Choosing among the T1 and T2′ conditions

Example 1: ZnClH₂⁻ (singlet), in the valence orbitals of 6-31G

ZnClH₂⁻, trigonal planar at the metal. Its nuclei are fixed at these points, in Å:
Zn 0 0 −0.728
Cl 0 0 1.462
H3 0 1.368 −1.518
H4 0 −1.368 −1.518
We keep 22 electrons in 15 localized RHF/6-31G valence orbitals, freeze 28 core electrons and leave out everything beyond the span of the intrinsic atomic orbitals (built on a minimal ANO-RCC basis, with the valence p shell on Zn). Filled in Hartree–Fock: 1 = dxz(Zn), 2 = dxy(Zn), 3 = d(Zn), 4 = dyz(Zn), 5 = d′(Zn), 6 = σ(Zn–Cl), 7 = σ(Zn–H3), 8 = σ(Zn–H4), 9 = sp(Cl), 10 = px(Cl), 11 = py(Cl). Empty: 12 = px(Zn), 13 = σ*(Zn–Cl), 14 = σ*(Zn–H3), 15 = σ*(Zn–H4).

H is the Hamiltonian in these orbitals, defined by its integrals rounded to doubles, and E₀ is its lowest singlet energy, in this finite basis and not the continuum. Energies are in millihartree, measured from the Hartree–Fock energy, rounded to −2238.17003 hartree. Hartree–Fock means the solution that our iterations reach, which need not be the lowest. Bounds are proved, rounding errors included, and other numbers are only computed. The bounds are rounded outwards, and the windows between them come from the printed numbers. A solve can stop short of its optimum, usually by under 0.1 millihartree, so two solves of the same program can differ slightly.

A lower bound L comes from a semidefinite program that writes H − L as a sum of squares, plus terms that vanish at this electron number and spin. The P, Q and G conditions supply the squares O†O in which O is a sum of terms a_p a_q (P), of terms a†_p a†_q (Q), or of terms a†_p a_q and a constant (G). The T2′ condition supplies (C + u)†(C + u) + (C + v)(C + v)†, whose three-body parts cancel. Here C is a sum of cubic terms a†_p a_q a_r, and u and v are sums of single annihilators. The T1 condition supplies C†C + CC† with C a sum of terms a_p a_q a_r. For a singlet, T1 and T2′ each split by the spin of C, into a doublet and a quartet part. The quartet part of T2′ has no u or v, so it is plain T2. The dual program minimizes the energy over one- and two-electron density matrices that give the vanishing terms a zero mean and no allowed square a negative one. No real state need have these relaxed density matrices. A square's mean is a quadratic form in its coefficients, so each condition says that this form's matrix has no negative eigenvalue. To write it, we normal-order the terms with respect to Hartree–Fock, and count distinct products of spin-orbital operators as orthonormal.

An upper bound comes from a trial state, for which we try two or more choices of orbitals and starting point, suggested by a rough solve with the whole T2′ doublet, and keep the most promising. Apart from the bound, we compute the state's second-order perturbation correction, from a random sample of its terms if there are too many to sum.

A selected-CI trial state of about 20,000 determinants in natural orbitals gives E₀ ≤ −33.14, and second-order perturbation theory would lower its energy by less than 0.01. P, Q and G give E₀ ≥ −39.83, so the window between the bounds is 6.69 wide.

P, Q, G and the whole T2′ doublet give E₀ ≥ −33.26, a window of 0.12. All of T1 and the T2 quartet add less than 0.01 to that.

In full, the cubic conditions have 1120 rows (T1 doublet), 455 rows (T1 quartet), 3375 rows (T2′ doublet) and 1575 rows (T2 quartet), one for each independent cubic term. We now start again without them, and add only some at a time, chosen by where their three orbital indices lie. Each round tries several additions, and keeps the one that gains most per new row. We stop after nine rounds, or sooner if we have fewer than four additions to try, or if what is left to gain is under 3% of the rise from our first bound to the whole T2′ doublet's. The sets of orbitals are these.
set | what it holds | orbitals
occupied | the filled orbitals | 1–11
empty | the empty orbitals | 12–15
Cl | the orbitals that involve Cl | 6, 9–11, 13
correlated | the orbitals whose occupation changes most in the trial state | 7, 8, 12–15

Before trying a change, we find the lowest and the fifth-lowest eigenvalue of the enlarged matrix at the present relaxed density matrices, in thousandths. A negative eigenvalue is a violation, and any above −0.05 is shown as 0.

For each cubic condition we consider all its rows, those with a repeated index, and those with at least one, two or three indices in each set. A round's candidates are the ones that would add at least 20 rows and at least 25% to our cubic rows, with only one of each size for each condition. If there are more than nine, we make a quick estimate of the lowest eigenvalue with each, and try the six with the lowest ratio of that to √(new rows), and three others at random.

Round 1. We try 9 of the 53 candidates.
addition | new rows | lowest eigenvalue | fifth
(a) T1 doublet, all three indices in the correlated set | 70 | −4.1 | −2.6
(b) T1 quartet, all three indices in the occupied set | 165 | 0 | 0
(c) T1 quartet, all three indices in the correlated set | 20 | −1.6 | 0
(d) T2′ doublet, at least two indices in the empty set | 592 | −8.3 | −4.9
(e) T2′ doublet, all three indices in the correlated set | 216 | −9.5 | −7.0
(f) T2′ doublet, a repeated index | 645 | −8.6 | −7.1
(g) T2 quartet, at least two indices in the empty set | 266 | −3.5 | −2.4
(h) T2 quartet, all three indices in the correlated set | 90 | −3.1 | −2.3
(i) T2 quartet, at least one index in the correlated set | 1251 | −4.4 | −3.6
Gains (here and below, from the unrounded bounds), largest first: (d) 4.5, (i) 4.2, (f) 3.4, (e) 3.2, (g) 1.7, (a) 1.4, (h) 1.3, (c) 0.13, (b) 0.00.
We add (a), which gives E₀ ≥ −38.39, a window of 5.25.

Round 2, with 70 rows of T1 doublet. We try 9 of the 50 candidates.
addition | new rows | lowest eigenvalue | fifth
(a) T1 quartet, in full | 455 | −1.0 | −0.7
(b) T2′ doublet, at least two indices in the empty set | 592 | −6.1 | −2.7
(c) T2′ doublet, at least one index in the empty set | 2044 | −8.6 | −5.5
(d) T2′ doublet, all three indices in the correlated set | 216 | −6.0 | −2.3
(e) T2′ doublet, at least two indices in the correlated set | 1188 | −7.5 | −5.8
(f) T2′ doublet, at least one index in the correlated set | 2646 | −8.7 | −6.4
(g) T2′ doublet, a repeated index | 645 | −6.0 | −3.6
(h) T2 quartet, all three indices in the Cl set | 50 | 0 | 0
(i) T2 quartet, in full | 1575 | −3.0 | −2.2
Gains, largest first: (f) 5.1, (c) 5.0, (e) 4.1, (b) 3.2, (i) 2.9, (g) 2.1, (d) 1.8, (a) 0.47, (h) 0.00.
We add (d), which gives E₀ ≥ −36.58, a window of 3.44.

Round 3, with 70 rows of T1 doublet and 216 rows of T2′ doublet. We try 9 of the 42 candidates.
addition | new rows | lowest eigenvalue | fifth
(a) T1 doublet, in full | 1050 | −1.4 | −1.0
(b) T2′ doublet, in full | 3159 | −3.3 | −2.8
(c) T2′ doublet, at least two indices in the empty set | 432 | −2.0 | −1.1
(d) T2′ doublet, at least one index in the empty set | 1836 | −2.9 | −2.4
(e) T2′ doublet, all three indices in the Cl set | 124 | −0.8 | −0.2
(f) T2′ doublet, at least two indices in the correlated set | 972 | −2.9 | −1.7
(g) T2′ doublet, at least one index in the correlated set | 2430 | −3.2 | −2.7
(h) T2′ doublet, a repeated index | 549 | −2.2 | −1.0
(i) T2 quartet, all three indices in the correlated set | 90 | 0 | 0
Gains, largest first: (b) 3.3, (g) 3.3, (d) 3.2, (f) 2.3, (c) 1.9, (h) 1.3, (a) 0.83, (e) 0.46, (i) 0.00.
We add (c), which gives E₀ ≥ −34.70, a window of 1.56.

Round 4, with 70 rows of T1 doublet and 648 rows of T2′ doublet. We try 9 of the 34 candidates.
addition | new rows | lowest eigenvalue | fifth
(a) T1 doublet, at least two indices in the correlated set | 324 | −0.2 | −0.1
(b) T1 doublet, at least one index in the correlated set | 810 | −0.3 | −0.2
(c) T2′ doublet, in full | 2727 | −1.4 | −0.9
(d) T2′ doublet, at least one index in the empty set | 1404 | −1.3 | −0.7
(e) T2′ doublet, at least two indices in the Cl set | 760 | −0.9 | −0.6
(f) T2′ doublet, at least one index in the Cl set | 1987 | −1.2 | −0.8
(g) T2′ doublet, at least two indices in the correlated set | 540 | −0.5 | −0.2
(h) T2′ doublet, at least one index in the correlated set | 1998 | −1.3 | −0.8
(i) T2′ doublet, a repeated index | 441 | −0.6 | −0.4
Gains, largest first: (c) 1.4, (h) 1.4, (d) 1.3, (f) 1.2, (e) 0.78, (i) 0.59, (g) 0.45, (b) 0.10, (a) 0.03.
We add (i), which gives E₀ ≥ −34.11, a window of 0.97.

Round 5, with 70 rows of T1 doublet and 1089 rows of T2′ doublet. We try 9 of the 29 candidates.
addition | new rows | lowest eigenvalue | fifth
(a) T1 doublet, at least two indices in the occupied set | 906 | 0 | 0
(b) T1 doublet, in full | 1050 | −0.2 | −0.1
(c) T1 quartet, at least one index in the Cl set | 335 | −0.1 | 0
(d) T2′ doublet, all three indices in the occupied set | 990 | −0.4 | −0.1
(e) T2′ doublet, in full | 2286 | −0.8 | −0.4
(f) T2′ doublet, at least one index in the empty set | 1296 | −0.7 | −0.3
(g) T2′ doublet, at least two indices in the Cl set | 588 | −0.4 | −0.2
(h) T2′ doublet, at least two indices in the correlated set | 486 | −0.5 | −0.2
(i) T2′ doublet, at least one index in the correlated set | 1782 | −0.8 | −0.4
Gains, largest first: (e) 0.85, (i) 0.84, (f) 0.82, (h) 0.48, (g) 0.31, (d) 0.26, (a) 0.00, (b) 0.00, (c) 0.00.
We add (h), which gives E₀ ≥ −33.62, a window of 0.48.

Round 6, with 70 rows of T1 doublet and 1575 rows of T2′ doublet. We try 9 of the 22 candidates.
addition | new rows | lowest eigenvalue | fifth
(a) T1 doublet, in full | 1050 | −0.1 | −0.1
(b) T1 doublet, at least one index in the Cl set | 760 | −0.1 | 0
(c) T1 doublet, at least one index in the correlated set | 810 | −0.1 | 0
(d) T1 quartet, in full | 455 | 0 | 0
(e) T2′ doublet, in full | 1800 | −0.4 | −0.2
(f) T2′ doublet, at least one index in the empty set | 864 | −0.4 | −0.1
(g) T2′ doublet, at least two indices in the Cl set | 540 | −0.3 | −0.2
(h) T2′ doublet, at least one index in the Cl set | 1440 | −0.4 | −0.2
(i) T2 quartet, in full | 1575 | −0.1 | 0
Gains, largest first: (e) 0.37, (f) 0.34, (h) 0.31, (g) 0.24, (a) 0.00, (b) 0.00, (c) 0.00, (d) 0.00, (i) 0.00.
We add (g), which gives E₀ ≥ −33.39, a window of 0.25.

Example 2: ethanethiol with its C2–S bond stretched to 2.50 Å, in the valence orbitals of 6-31G

The definitions and methods carry over from above, with every symbol now referring to this example.

Ethanethiol (C₂H₆S, SMILES CCS, with its heavy atoms numbered from the left), with its C2–S bond stretched from 1.83 to 2.50 Å. Its nuclei are fixed at these points, in Å:
C1 0.023 0.22 −1.92
C2 −0.119 −0.798 −0.806
S 0.108 0.239 1.457
H4 0.975 0.74 −1.84
H5 −0.022 −0.28 −2.885
H6 −0.778 0.956 −1.874
H7 0.677 −1.541 −0.847
H8 −1.083 −1.307 −0.845
H9 −0.916 1.08 1.328
We keep 20 electrons in 18 localized RHF/6-31G valence orbitals, freeze 14 core electrons and leave out everything beyond the span of the intrinsic atomic orbitals (built on a minimal ANO-RCC basis). Filled in Hartree–Fock: 1 = σ(C1–C2), 2 = σ(C1–H4), 3 = σ(C1–H5), 4 = σ(C1–H6), 5 = σ(C2–S), 6 = σ(C2–H7), 7 = σ(C2–H8), 8 = s(S), 9 = p(S), 10 = σ(S–H9). Empty: 11 = σ*(C1–C2), 12 = σ*(C1–H4), 13 = σ*(C1–H5), 14 = σ*(C1–H6), 15 = σ*(C2–S), 16 = σ*(C2–H7), 17 = σ*(C2–H8), 18 = σ*(S–H9).

Energies are in millihartree, measured from the Hartree–Fock energy, rounded to −476.60922 hartree.

A selected-CI trial state of about 1 million determinants in localized orbitals gives E₀ ≤ −188.0, and second-order perturbation theory would lower its energy by 0.06. P and G alone give E₀ ≥ −268.9, so the window between the bounds is 80.9 wide.

P, Q, G and the whole T2′ doublet give E₀ ≥ −189.4, a window of 1.4. All of T1 and the T2 quartet add less than 0.1 to that.

In full, the cubic conditions have 1938 rows (T1 doublet), 816 rows (T1 quartet), 5832 rows (T2′ doublet) and 2754 rows (T2 quartet), one for each independent cubic term. The sets of orbitals are these.
set | what it holds | orbitals
occupied | the filled orbitals | 1–10
C2 | the orbitals that involve C2 | 1, 5–7, 11, 15–17
empty | the empty orbitals | 11–18
correlated | the orbitals whose occupation changes most in the trial state | 5, 15, 18

We also try Q in every round until we add it.

Round 1. We try Q and 9 of the 40 candidates.
addition | new rows | lowest eigenvalue | fifth
(a) Q, in full | 324 | −129.3 | −21.0
(b) T1 doublet, at least one index in the correlated set | 818 | −109.6 | −23.8
(c) T1 doublet, a repeated index | 306 | −115.3 | −110.2
(d) T2′ doublet, at least two indices in the occupied set | 3400 | −93.3 | −83.1
(e) T2′ doublet, at least one index in the occupied set | 5320 | −152.1 | −133.4
(f) T2′ doublet, all three indices in the empty set | 512 | −7.4 | −5.9
(g) T2′ doublet, all three indices in the correlated set | 27 | −18.2 | 0
(h) T2′ doublet, at least two indices in the correlated set | 432 | −69.8 | −42.9
(i) T2′ doublet, a repeated index | 936 | −138.6 | −123.0
(j) T2 quartet, at least two indices in the correlated set | 189 | −58.1 | −27.5
Gains (here and below, from the unrounded bounds), largest first: (e) 78.6, (d) 63.0, (i) 35.9, (a) 25.9, (c) 15.8, (b) 15.4, (h) 13.1, (j) 8.1, (f) 1.4, (g) 0.88.
We add (a), which gives E₀ ≥ −243.0, a window of 55.0.

Round 2, with 324 rows of Q. We try 9 of the 40 candidates.
addition | new rows | lowest eigenvalue | fifth
(a) T1 doublet, at least two indices in the correlated set | 143 | −5.2 | −0.3
(b) T1 doublet, at least one index in the correlated set | 818 | −9.4 | −7.5
(c) T1 doublet, a repeated index | 306 | −3.5 | −2.5
(d) T1 quartet, at least two indices in the correlated set | 46 | −4.1 | 0
(e) T2′ doublet, at least one index in the occupied set | 5320 | −36.3 | −28.4
(f) T2′ doublet, at least two indices in the empty set | 2432 | −29.0 | −20.7
(g) T2′ doublet, at least one index in the empty set | 4832 | −34.9 | −28.3
(h) T2′ doublet, a repeated index | 936 | −15.8 | −12.8
(i) T2′ doublet, in full | 5832 | −36.8 | −30.4
Gains, largest first: (i) 53.7, (e) 53.0, (g) 52.7, (f) 39.9, (h) 14.3, (b) 5.4, (c) 1.5, (a) 0.48, (d) 0.35.
We add (f), which gives E₀ ≥ −203.1, a window of 15.1.

Round 3, with 324 rows of Q and 2432 rows of T2′ doublet. We try 9 of the 21 candidates.
addition | new rows | lowest eigenvalue | fifth
(a) T1 doublet, at least one index in the occupied set | 1770 | −3.7 | −2.5
(b) T1 doublet, in full | 1938 | −3.9 | −2.7
(c) T1 quartet, in full | 816 | −2.1 | −1.6
(d) T2′ doublet, all three indices in the occupied set | 1000 | −5.5 | −2.6
(e) T2′ doublet, in full | 3400 | −10.2 | −6.3
(f) T2′ doublet, at least two indices in the C2 set | 1312 | −8.8 | −4.7
(g) T2′ doublet, at least one index in the C2 set | 2752 | −10.0 | −5.9
(h) T2′ doublet, at least one index in the empty set | 2400 | −6.6 | −4.6
(i) T2′ doublet, at least one index in the correlated set | 1213 | −8.7 | −4.4
Gains, largest first: (e) 13.7, (h) 12.8, (g) 10.5, (f) 7.5, (i) 5.7, (d) 4.1, (b) 3.3, (a) 2.4, (c) 0.71.
We add (f), which gives E₀ ≥ −195.6, a window of 7.6.

Round 4, with 324 rows of Q and 3744 rows of T2′ doublet. We try 9 of the 12 candidates.
addition | new rows | lowest eigenvalue | fifth
(a) T1 doublet, at least two indices in the occupied set | 1130 | −0.9 | 0
(b) T1 doublet, at least one index in the occupied set | 1770 | −1.1 | −0.8
(c) T1 doublet, at least one index in the empty set | 1608 | −1.2 | −0.9
(d) T1 doublet, in full | 1938 | −1.2 | −1.0
(e) T2′ doublet, in full | 2088 | −3.3 | −2.7
(f) T2′ doublet, at least one index in the empty set | 1440 | −2.5 | −1.8
(g) T2 quartet, at least two indices in the empty set | 1144 | −1.1 | −0.2
(h) T2 quartet, at least one index in the empty set | 2304 | −1.3 | −0.6
(i) T2 quartet, at least one index in the correlated set | 1179 | −1.3 | −0.5
Gains, largest first: (e) 6.3, (f) 5.9, (d) 1.1, (c) 0.81, (h) 0.81, (b) 0.73, (i) 0.35, (g) 0.17, (a) 0.05.
We add (f), which gives E₀ ≥ −189.7, a window of 1.7.

Example 3: thiirane with its C1–C2 bond stretched to 2.30 Å, in the valence orbitals of 6-31G

The definitions and methods carry over from above, with every symbol now referring to this example.

Thiirane (C₂H₄S, SMILES C1CS1, with its heavy atoms numbered from the left), with its C1–C2 bond stretched from 1.48 to 2.30 Å. Its nuclei are fixed at these points, in Å:
C1 0.235 1.126 0.516
C2 −0.235 −1.126 0.516
S 0 0 −0.609
H4 0.447 2.139 0.212
H5 0.195 0.933 1.565
H6 −0.447 −2.139 0.212
H7 −0.195 −0.933 1.565
We keep 18 electrons in 16 localized RHF/6-31G valence orbitals, freeze 14 core electrons and leave out everything beyond the span of the intrinsic atomic orbitals (built on a minimal ANO-RCC basis). Filled in Hartree–Fock: 1 = σ(C1–S), 2 = π(C1–S), 3 = σ(C1–H4), 4 = σ(C1–H5), 5 = σ(C2–S), 6 = π(C2–S), 7 = σ(C2–H6), 8 = σ(C2–H7), 9 = sp(S). Empty: 10 = p(C1) + p(C2) − p(S), 11 = σ*(C1–S), 12 = σ*(C1–H4), 13 = σ*(C1–H5), 14 = σ*(C2–S), 15 = σ*(C2–H6), 16 = σ*(C2–H7).

Energies are in millihartree, measured from the Hartree–Fock energy, rounded to −475.30210 hartree.

A selected-CI trial state of about 500,000 determinants in localized orbitals gives E₀ ≤ −197.4, and second-order perturbation theory would lower its energy by 0.09. P and G alone give E₀ ≥ −289.0, so the window between the bounds is 91.6 wide.

P, Q, G and the whole T2′ doublet give E₀ ≥ −199.3, a window of 1.9. All of T1 and the T2 quartet add less than 0.1 to that.

In full, the cubic conditions have 1360 rows (T1 doublet), 560 rows (T1 quartet), 4096 rows (T2′ doublet) and 1920 rows (T2 quartet), one for each independent cubic term. The sets of orbitals are these.
set | what it holds | orbitals
occupied | the filled orbitals | 1–9
π | the π bonds and antibonds | 2, 6
S | the orbitals that involve S | 1, 2, 5, 6, 9–11, 14
correlated | the orbitals whose occupation changes most in the trial state | 2, 6, 10, 11, 14

We also try Q in every round until we add it.

Round 1. We try Q and 9 of the 48 candidates.
addition | new rows | lowest eigenvalue | fifth
(a) Q, in full | 256 | −125.2 | −14.6
(b) T1 doublet, a repeated index | 240 | −117.0 | −107.5
(c) T1 doublet, all three indices in the S set | 168 | −78.3 | −14.6
(d) T1 doublet, all three indices in the correlated set | 40 | −46.2 | −5.1
(e) T1 quartet, at least one index in the S set | 504 | −13.8 | −11.8
(f) T2′ doublet, all three indices in the correlated set | 125 | −79.5 | −11.8
(g) T2 quartet, at least two indices in the occupied set | 1143 | −53.7 | −24.7
(h) T2 quartet, at least two indices in the π set | 72 | −47.5 | −7.1
(i) T2 quartet, all three indices in the S set | 224 | −49.7 | −18.6
(j) T2 quartet, all three indices in the correlated set | 50 | −47.8 | −1.0
Gains (here and below, from the unrounded bounds), largest first: (a) 34.2, (g) 33.9, (i) 15.3, (b) 12.4, (e) 11.6, (c) 9.8, (f) 4.7, (j) 2.9, (h) 2.7, (d) 2.4.
We add (a), which gives E₀ ≥ −254.8, a window of 57.4.

Round 2, with 256 rows of Q. We try 9 of the 48 candidates.
addition | new rows | lowest eigenvalue | fifth
(a) T1 doublet, at least one index in the π set | 450 | −7.2 | −5.6
(b) T2′ doublet, at least one index in the occupied set | 3753 | −35.0 | −26.0
(c) T2′ doublet, at least one index in the π set | 1352 | −21.7 | −10.5
(d) T2′ doublet, at least one index in the S set | 3584 | −35.5 | −24.8
(e) T2′ doublet, at least one index in the correlated set | 2765 | −35.5 | −21.6
(f) T2′ doublet, a repeated index | 736 | −13.9 | −9.4
(g) T2′ doublet, in full | 4096 | −35.5 | −29.2
(h) T2 quartet, all three indices in the occupied set | 324 | −3.0 | −2.2
(i) T2 quartet, at least two indices in the occupied set | 1143 | −12.7 | −7.6
Gains, largest first: (g) 55.4, (b) 54.3, (d) 42.1, (e) 34.6, (i) 15.5, (f) 15.0, (c) 9.7, (a) 2.2, (h) 0.95.
We add (f), which gives E₀ ≥ −239.8, a window of 42.4.

Round 3, with 256 rows of Q and 736 rows of T2′ doublet. We try 9 of the 37 candidates.
addition | new rows | lowest eigenvalue | fifth
(a) T1 quartet, in full | 560 | −3.1 | −2.4
(b) T2′ doublet, all three indices in the occupied set | 504 | −4.1 | −3.0
(c) T2′ doublet, at least two indices in the occupied set | 2016 | −20.3 | −12.9
(d) T2′ doublet, at least one index in the π set | 1176 | −20.0 | −10.9
(e) T2′ doublet, all three indices in the S set | 336 | −9.4 | −6.4
(f) T2′ doublet, at least one index in the S set | 3024 | −23.1 | −17.5
(g) T2′ doublet, at least two indices in the correlated set | 720 | −13.2 | −10.5
(h) T2′ doublet, at least one index in the correlated set | 2370 | −23.1 | −16.0
(i) T2 quartet, at least one index in the occupied set | 1773 | −9.5 | −5.1
Gains, largest first: (f) 36.9, (h) 33.4, (c) 30.6, (g) 19.9, (d) 18.8, (i) 14.1, (e) 9.6, (a) 3.0, (b) 2.7.
We add (e), which gives E₀ ≥ −230.1, a window of 32.7.

Round 4, with 256 rows of Q and 1072 rows of T2′ doublet. We try 9 of the 32 candidates.
addition | new rows | lowest eigenvalue | fifth
(a) T1 doublet, at least two indices in the occupied set | 807 | −3.9 | −2.5
(b) T1 doublet, at least two indices in the correlated set | 315 | −1.5 | −0.4
(c) T1 quartet, in full | 560 | −2.5 | −2.0
(d) T2′ doublet, at least two indices in the occupied set | 1776 | −14.8 | −9.9
(e) T2′ doublet, at least one index in the π set | 960 | −14.5 | −7.2
(f) T2′ doublet, at least two indices in the S set | 1344 | −10.9 | −7.5
(g) T2′ doublet, at least one index in the S set | 2688 | −16.3 | −12.5
(h) T2′ doublet, at least two indices in the correlated set | 480 | −9.7 | −6.2
(i) T2′ doublet, at least one index in the correlated set | 2040 | −16.3 | −10.5
Gains, largest first: (g) 27.2, (i) 23.8, (d) 22.9, (f) 17.6, (e) 11.9, (h) 11.5, (a) 2.3, (c) 1.7, (b) 0.03.
We add (h), which gives E₀ ≥ −218.7, a window of 21.3.

Round 5, with 256 rows of Q and 1552 rows of T2′ doublet. We try 9 of the 27 candidates.
addition | new rows | lowest eigenvalue | fifth
(a) T1 doublet, at least one index in the π set | 450 | −0.8 | 0
(b) T1 doublet, at least one index in the S set | 1192 | −2.2 | −1.8
(c) T1 quartet, at least one index in the S set | 504 | −1.0 | −0.7
(d) T2′ doublet, at least two indices in the occupied set | 1584 | −7.1 | −5.4
(e) T2′ doublet, at least one index in the occupied set | 2412 | −8.1 | −6.4
(f) T2′ doublet, at least two indices in the S set | 864 | −3.9 | −1.9
(g) T2′ doublet, at least one index in the S set | 2208 | −7.3 | −5.7
(h) T2′ doublet, at least one index in the correlated set | 1560 | −5.6 | −4.1
(i) T2′ doublet, in full | 2544 | −8.2 | −6.8
Gains, largest first: (i) 19.4, (e) 19.3, (g) 15.8, (d) 13.7, (h) 12.4, (f) 6.1, (b) 1.9, (c) 0.30, (a) 0.02.
We add (d), which gives E₀ ≥ −205.0, a window of 7.6.

Round 6, with 256 rows of Q and 3136 rows of T2′ doublet. We try 9 of the 14 candidates.
addition | new rows | lowest eigenvalue | fifth
(a) T1 doublet, at least one index in the occupied set | 1248 | −0.6 | −0.3
(b) T1 doublet, at least one index in the S set | 1192 | −0.4 | −0.1
(c) T1 doublet, at least one index in the correlated set | 920 | −0.1 | 0
(d) T1 doublet, in full | 1360 | −0.6 | −0.4
(e) T2′ doublet, at least one index in the occupied set | 828 | −1.8 | −1.4
(f) T2′ doublet, at least one index in the S set | 792 | −2.3 | −1.2
(g) T2′ doublet, in full | 960 | −2.6 | −1.5
(h) T2 quartet, at least two indices in the occupied set | 1143 | 0 | 0
(i) T2 quartet, at least one index in the occupied set | 1773 | −0.2 | 0
Gains, largest first: (g) 5.6, (e) 5.5, (f) 4.5, (d) 0.49, (a) 0.42, (b) 0.02, (i) 0.01, (c) 0.00, (h) 0.00.
We add (e), which gives E₀ ≥ −199.5, a window of 2.1.